Blume–Capel model on the close-packed bilayer, with J₁, J₁′, J₂, J₃, J₃′ and D

The infinite close-packed bilayer consists of the integer points (x, y, z) with z = 0 or 1 and x − y ≡ z mod 3, with metric R² = x² + xy + y² + 2z². Each site has a spin S = 0 or ±1, and H = Σ J SᵢSⱼ + Σ D Sᵢ², counting each pair once, with couplings labelled by symmetry class.

class | R² | example | pairs per site
1 | 3 | (0,0,0) to (1,1,0), Δz = 0 | 3
1′ | 3 | (0,0,0) to (1,0,1), Δz = ±1 | 3/2
2 | 6 | (0,0,0) to (0,2,1) | 3/2
3 | 9 | (0,0,0) to (3,0,0), Δz = 0 | 3
3′ | 9 | (0,0,0) to (2,1,1), Δz = ±1 | 3

Bound the ground-state energy per site, E₀, for (J₁, J₁′, J₂, J₃, J₃′, D) = (4, 3, −2, −1, −3, 4), (3, 2, 1, −1, 1, −1), (3, 2, 1, 1, −1, 5) and (3, 3, 2, 3, 2, 3).

With spatial averages Q = ⟨S²⟩ and C = ⟨SᵢSⱼ⟩, the energy per site is E = 3J₁C₁ + (3/2)J₁′C₁′ + (3/2)J₂C₂ + 3J₃C₃ + 3J₃′C₃′ + DQ. An inequality that holds in every state of a small cluster can be averaged over all the cluster's symmetry images. That makes it a linear constraint on these moments in any configuration, periodic or not. Below, a, b, c, … are the values on a cluster's sites, in order, and brackets give the classes of their pairs. Each step adds a constraint that the last optimum violates, and minimizes E again. The steps were picked from a wider search, with the final certificate known.

For (4, 3, −2, −1, −3, 4), E = 4Q + 12C₁ + (9/2)C₁′ − 3C₂ − 3C₃ − 9C₃′. Term by term, E ≥ −63/2 at the moments (Q, C₁, C₁′, C₂, C₃, C₃′) = (0, −1, −1, 1, 1, 1).
On the pair a (0,0,0), b (2,1,1) [in class 3′], the integer N = b−a has ⟨N⟩ = 0 and ⟨N²⟩ = 2Q − 2C₃′, so N(N−1) ≥ 0 gives L₁ = Q − C₃′ ≥ 0. It was −1 at the last optimum; now linear programming gives E ≥ −55/2 at (1, −1, −1, 1, 1, 1).
On the triangle a (0,0,0), b (−1,2,0), c (2,1,1) [ab in class 1; ac, bc in 3′], (a+b−2c)(a+b−2c−1) ≥ 0 gives L₂ = 3Q + C₁ − 4C₃′ ≥ 0. It was −2; now E ≥ −23 at (1, −1, −1, 1, 1, 1/2).
On (0,0,0), (3,0,0), (1,0,1) [ac in 1′; bc in 2; ab in 3], (a−2b+c)(a−2b+c−1) ≥ 0 gives L₃ = 3Q + C₁′ − 2C₂ − 2C₃ ≥ 0. It was −2; now E ≥ −20 at (1, −1, −1, 1, 0, 1/2).
On (0,0,0), (1,1,0), (−1,2,0) [all pairs in class 1], ab + ac + bc ≥ −1 in all 3³ states, so L₄ = 1 + 3C₁ ≥ 0. It was −2; now E ≥ −27/2 at (1, −1/3, −1, 1, 0, 2/3).
On the sites of L₂, ab − ac − bc ≥ −1 in all 3³ states, so L₅ = 1 + C₁ − 2C₃′ ≥ 0. It was −2/3; now E ≥ −21/2 at (1, −1/3, −1, 1, 0, 1/3).
On (0,0,0), (0,3,0), (1,0,1) [ac in 1′; ab in 3; bc in 3′], −ab + ac − bc ≥ −1 in all 3³ states, so L₆ = 1 + C₁′ − C₃ − C₃′ ≥ 0. It was −1/3; now E ≥ −187/18 at (7/9, −1/3, −1, 1, −1/3, 1/3).
On the rectangle a (2,−1,0), b (0,0,0), c (2,1,1), d (0,2,1) [ab, cd in 1; ac, bd in 2; ad, bc in 3′], N = c+d−a−b has ⟨N⟩ = 0 and ⟨N²⟩ = 4Q + 4C₁ − 4C₂ − 4C₃′, so N(N−1) ≥ 0 gives L₇ = Q + C₁ − C₂ − C₃′ ≥ 0. It was −8/9; now E ≥ −143/18 at (5/9, −1/3, −1, −1/9, −1/3, 1/3).
On the regular tetrahedron a (2,−1,0), b (0,0,0), c (1,1,0), d (1,0,1) [ab, ac, bc in 1; ad, bd, cd in 1′], a² + b² + c² + 2ab + 2ac + ad + 2bc + bd + cd ≥ 0 in all 3⁴ states, so L₈ = Q + 2C₁ + C₁′ ≥ 0. It was −10/9; now E ≥ −13/2 at (1, −1/3, −1/3, 1/3, 1/3, 1/3).
The certificate is E + 13/2 = (3/2)L₄ + (3/2)L₅ + 3L₆ + 3L₇ + (3/2)L₈ + (1/2)(1 − Q), in which no term is negative. From above, a search of periodic cells suggests S = −1 where y + 2z ≡ 0, 1 mod 4; otherwise S = +1 (8-site cell). Per cell SᵢSⱼ sums to −8 over 24, −4 over 12, 4 over 12, 8 over 24 and 8 over 24 pairs, which matches the optimum, so E₀ = −13/2.
Relative to the ordering energy (a uniformly random configuration’s energy minus this one’s), 8/3 + 13/2 = 55/6, the gap went 273%, 229%, 180%, 147%, 76%, 44%, 42%, 16%, 0, and dropping one constraint reopens it to 13% (L₄), 11% (L₅), 22% (L₆), 22% (L₇) or 16% (L₈). For general couplings the multipliers are (4J₁ − 4J₁′ + J₂ − 10J₃ + 2J₃′)/4 on L₄, (3J₂ + 6J₃ − 6J₃′)/4 on L₅, −3J₃ on L₆, −3J₂/2 on L₇, (3J₁′ + 6J₃)/2 on L₈ and (3J₁′ − 3J₂ + 6J₃ − 2D)/2 on (1 − Q). Varying J₃ alone, the proof holds for −7/6 ≤ J₃ ≤ −2/5.

For (3, 2, 1, −1, 1, −1), E = −Q + 9C₁ + 3C₁′ + (3/2)C₂ − 3C₃ + 3C₃′. With L₁ to L₈, E ≥ −25/2 at (1, −1/3, −1/3, −1, 1, −1).
On the sites of L₂, ab + ac + bc ≥ −1 in all 3³ states, so L₉ = 1 + C₁ + 2C₃′ ≥ 0. It was −4/3; now E ≥ −21/2 at (1, −1/3, −1/3, −1, 1, −1/3).
On (0,0,0), (2,1,1), (0,2,1) [bc in 1; ac in 2; ab in 3′], ab + ac + bc ≥ −1 in all 3³ states, so L₁₀ = 1 + C₁ + C₂ + C₃′ ≥ 0. It was −2/3; now E ≥ −19/2 at (1, −1/3, −1/3, −1/3, 1, −1/3).
On a (0,0,0), b (1,1,0), c (−1,2,0), d (1,0,1), e (0,2,1), add these lines, whose means follow the arrows:
  ab + ac + bc + de → 4C₁
  ad + bd + be + ce → 4C₁′
  ae + cd → 2C₂
Over 3⁵ states the least sum is −2, so L₁₁ = 1 + 2C₁ + 2C₁′ + C₂ ≥ 0. It was −2/3; now E ≥ −17/2 at (1, −1/3, −1/3, 1/3, 1, −1/3).
On (0,0,0), (3,0,0), (0,2,1) [ac in 2; ab in 3; bc in 3′], −ab − ac + bc ≥ −1 in all 3³ states, so L₁₂ = 1 − C₂ − C₃ + C₃′ ≥ 0. It was −2/3, but (1, −1/3, 0, −1/3, 1, −1/3) still reaches −17/2.
On the sites of L₆, −ab − ac + bc ≥ −1 in all 3³ states, so L₁₃ = 1 − C₁′ − C₃ + C₃′ ≥ 0. It was −1/3; now E ≥ −47/6 at (1, −1/3, −1/9, −1/9, 1, −1/9).
The certificate is E + 47/6 = (4/3)L₄ + (5/2)L₁₁ + L₁₂ + 2L₁₃ + (1 − Q). Take S = −1 where 3x + z ≡ 0, 1, 7 mod 9; otherwise S = +1 (6-site cell). Per cell SᵢSⱼ sums to −6 over 18, −1 over 9, −1 over 9, 18 over 18 and −2 over 18 pairs, which matches the optimum, so E₀ = −47/6.
Relative to the ordering energy, −2/3 + 47/6 = 43/6, the gap went 65%, 37%, 23%, 9.3%, 9.3%, 0, and dropping one constraint reopens it to 9.3% (L₄), 23% (L₁₁), 9.3% (L₁₂) or 9.3% (L₁₃). The simpler choice of S = −1 where x + y ≡ 0 mod 2; otherwise S = +1 (4-site cell) has moments (1, −1/3, −1/3, 1, −1/3, −1/3), so the certificate's nonzero terms are L₁₁ = 2/3 and L₁₃ = 4/3, and it lies (5/2)·(2/3) + 2·(4/3) = 13/3 above the lower bound.

For (3, 2, 1, 1, −1, 5), E = 5Q + 9C₁ + 3C₁′ + (3/2)C₂ + 3C₃ − 3C₃′. With L₁ to L₁₃, E ≥ −31/6 at (13/33, −1/3, 3/11, −29/33, −1, 7/33).
On the centred triangle a (0,0,0), b (3,0,0), c (1,1,0), d (0,3,0) [ac, bc, cd in 1; ab, ad, bd in 3], a² + b² + d² + 2ab + ac + 2ad + bc + 2bd + cd ≥ 0 in all 3⁴ states, so L₁₄ = Q + C₁ + 2C₃ ≥ 0. It was −64/33; now E ≥ −149/66 at (13/33, −1/3, 3/11, −29/33, −1/33, 7/33).
On the regular octahedron a (0,0,0), b (1,1,0), c (−1,2,0), d (1,0,1), e (−1,1,1), f (0,2,1), add:
  a² + b² + c² + d² + e² + f² → 6Q
  2(ab + ac + bc + de + df + ef) → 12C₁
  2(ad + ae + bd + bf + ce + cf) → 12C₁′
  2(af + be + cd) → 6C₂
Over 3⁶ states the least sum is 0, so L₁₅ = Q + 2C₁ + 2C₁′ + C₂ ≥ 0. It was −20/33; now E ≥ −25/18 at (5/9, −1/3, 1/9, −1/9, −1/9, 1/3).
On a (0,0,0), b (0,3,0), c (1,0,1), d (−1,1,1), e (2,1,1), f (0,2,1), add:
  2(b² + c² + d²) → 6Q
  4cd + 2(ce + cf + df) + ef → 11C₁
  −2(ac + ad + bf) → −6C₁′
  −af − 2be → −3C₂
  2(ab + de) → 4C₃
  −ae − 4(bc + bd) → −9C₃′
Over 3⁶ states the least sum is −1, so L₁₆ = 1 + 6Q + 11C₁ − 6C₁′ − 3C₂ + 4C₃ − 9C₃′ ≥ 0. It was −28/9; now E ≥ −1/2 at (7/11, −1/11, −3/11, 1/11, −3/11, 5/11).
The certificate is E + 1/2 = (3/14)L₅ + (13/14)L₁₄ + (33/14)L₁₅ + (2/7)L₁₆. Take S = −1 where x + y + z ≡ 0 mod 2; otherwise S = +1 (4-site cell). Per cell SᵢSⱼ sums to −4 over 12, 2 over 6, −6 over 6, −4 over 12 and 4 over 12 pairs, and the moments are (1, −1/3, 1/3, −1, −1/3, 1/3), so E₀ = −1/2.
Relative to the ordering energy, 10/3 + 1/2 = 23/6, the gap went 122%, 46%, 23%, 0, and dropping one constraint reopens it to 3.1% (L₅), 40% (L₁₄), 41% (L₁₅) or 23% (L₁₆). The simpler choice of S = 0 everywhere has moments (0, 0, 0, 0, 0, 0), so the certificate's nonzero terms are L₅ = 1 and L₁₆ = 1, and it lies (3/14)·1 + (2/7)·1 = 1/2 above the lower bound.

For (3, 3, 2, 3, 2, 3), E = 3Q + 9C₁ + (9/2)C₁′ + 3C₂ + 9C₃ + 6C₃′. With L₁ to L₁₆, E ≥ −21/2 at (1, 1, −1, −1, −1, −1).
On (0,0,0), (3,0,0), (0,3,0) [all pairs in class 3], ab + ac + bc ≥ −1 in all 3³ states, so L₁₇ = 1 + 3C₃ ≥ 0. It was −2; now E ≥ −6 at (1, −1/3, 0, −1/3, −1/3, −1/3).
On a (0,0,0), b (−2,1,0), c (1,1,0), d (−1,2,0), e (0,−1,1), f (1,0,1), g (0,2,1), add:
  2(b² + c² + d² + e²) → 8Q
  4(bd + cd) + 2(ab + ac + ad + ef) + fg → 17C₁
  2(ae + cf + cg + dg) + af → 9C₁′
  4be + 2df + ag → 7C₂
  4bc + 2eg → 6C₃
  4(ce + de) + 2(bf + bg) → 12C₃′
Over 3⁷ states the least sum is −1, so L₁₈ = 1 + 8Q + 17C₁ + 9C₁′ + 7C₂ + 6C₃ + 12C₃′ ≥ 0. It was −5; now E ≥ −57/14 at (1, −1/3, −1/3, 17/21, −1/3, −1/3).
On a (2,−1,0), b (0,0,0), c (1,1,0), d (−1,2,0), e (0,3,0), f (1,0,1), g (−1,1,1), k (2,1,1), l (0,2,1), add:
  4(b² + d² + g² + k²) → 16Q
  8bd + 4(ab + bc + cd + de + fg + fk + gl + kl) + 2(ac + ce + fl) → 46C₁
  8(bg + dg) + 4(bf + ck + dl) + 2(cf + cl) + af + el → 34C₁′
  4(ak + bl + cg + df + ek) → 20C₂
  8gk + 4(ad + be) → 16C₃
  8(bk + dk) + 4(ag + eg) + 3(al + ef) → 30C₃′
Over 3⁹ states the least sum is −6, so L₁₉ = 3 + 8Q + 23C₁ + 17C₁′ + 10C₂ + 8C₃ + 15C₃′ ≥ 0. It was −40/21; now E ≥ −219/58 at (1, −1/3, 11/87, 19/87, −1/3, −1/3).
On a (2,−1,0), b (0,0,0), c (3,0,0), d (1,1,0), e (−1,2,0), f (2,2,0), g (0,3,0), k (1,0,1), add:
  2(ab + ac + ad + bd + be + cd + cf + de + df + dg + eg + fg) → 24C₁
  −3(ak + bk) → −6C₁′
  2(ae + af + bc + bg + cg + ef) → 12C₃
  3(fk + gk) → 6C₃′
  2ce − (ag + bf) → 0, in a further class 4, with R² = 12
Over 3⁸ states the least sum is −12, so L₂₀ = 2 + 4C₁ − C₁′ + 2C₃ + C₃′ ≥ 0. It was −40/87; now E ≥ −113/31 at (83/93, −7/31, 4/93, 26/93, −1/3, −12/31).
On a (2,−1,0), b (0,0,0), c (3,0,0), d (1,1,0), e (−1,2,0), f (2,2,0), g (0,3,0), k (1,0,1), l (0,2,1), add:
  2d² + a² + b² + c² + e² + f² + g² → 8Q
  3(ad + bd + cd + de + df + dg) + 2(ab + ac + be + cf + eg + fg) → 30C₁
  −(ak + gl) − 2(bk + el) → −6C₁′
  2(ae + af + bc + bg + cg + ef) → 12C₃
  2(cl + fk) + al + gk → 6C₃′
Over 3⁹ states the least sum is −6, so L₂₁ = 3 + 4Q + 15C₁ − 3C₁′ + 6C₃ + 3C₃′ ≥ 0. It was −10/93; now E ≥ −429/118 at (54/59, −13/59, 11/177, 13/59, −1/3, −23/59).
The certificate is E + 429/118 = (123/236)L₉ + (117/59)L₁₇ + (6/59)L₁₈ + (27/118)L₁₉ + (9/236)L₂₀ + (21/236)L₂₁. Take S = −1 where x + y ≡ 0 mod 2; otherwise S = +1 (4-site cell). Per cell SᵢSⱼ sums to −4 over 12, −2 over 6, 6 over 6, −4 over 12 and −4 over 12 pairs, and the moments are (1, −1/3, −1/3, 1, −1/3, −1/3), so −429/118 ≤ E₀ ≤ −7/2. The gap, (6/59)·(4/3) = 8/59, comes from L₁₈ = 4/3. The search did not close it.
Relative to the ordering energy, 2 + 7/2 = 11/2, the gap went 127%, 45%, 10%, 5.0%, 2.6%, 2.5%, and dropping one constraint widens it to 7.1% (L₉), 50% (L₁₇), 4.9% (L₁₈), 10% (L₁₉) or 2.6% (L₂₁). Dropping another loses only 0.072% (L₂₀) of that energy. The simpler choice of S = 0 everywhere has moments (0, 0, 0, 0, 0, 0), so the certificate's nonzero terms are L₉ = 1, L₁₇ = 1, L₁₈ = 1, L₁₉ = 3, L₂₀ = 2 and L₂₁ = 3, and it lies (123/236)·1 + (117/59)·1 + (6/59)·1 + (27/118)·3 + (9/236)·2 + (21/236)·3 = 429/118 above the lower bound.

The searches whose results were kept took 2 s.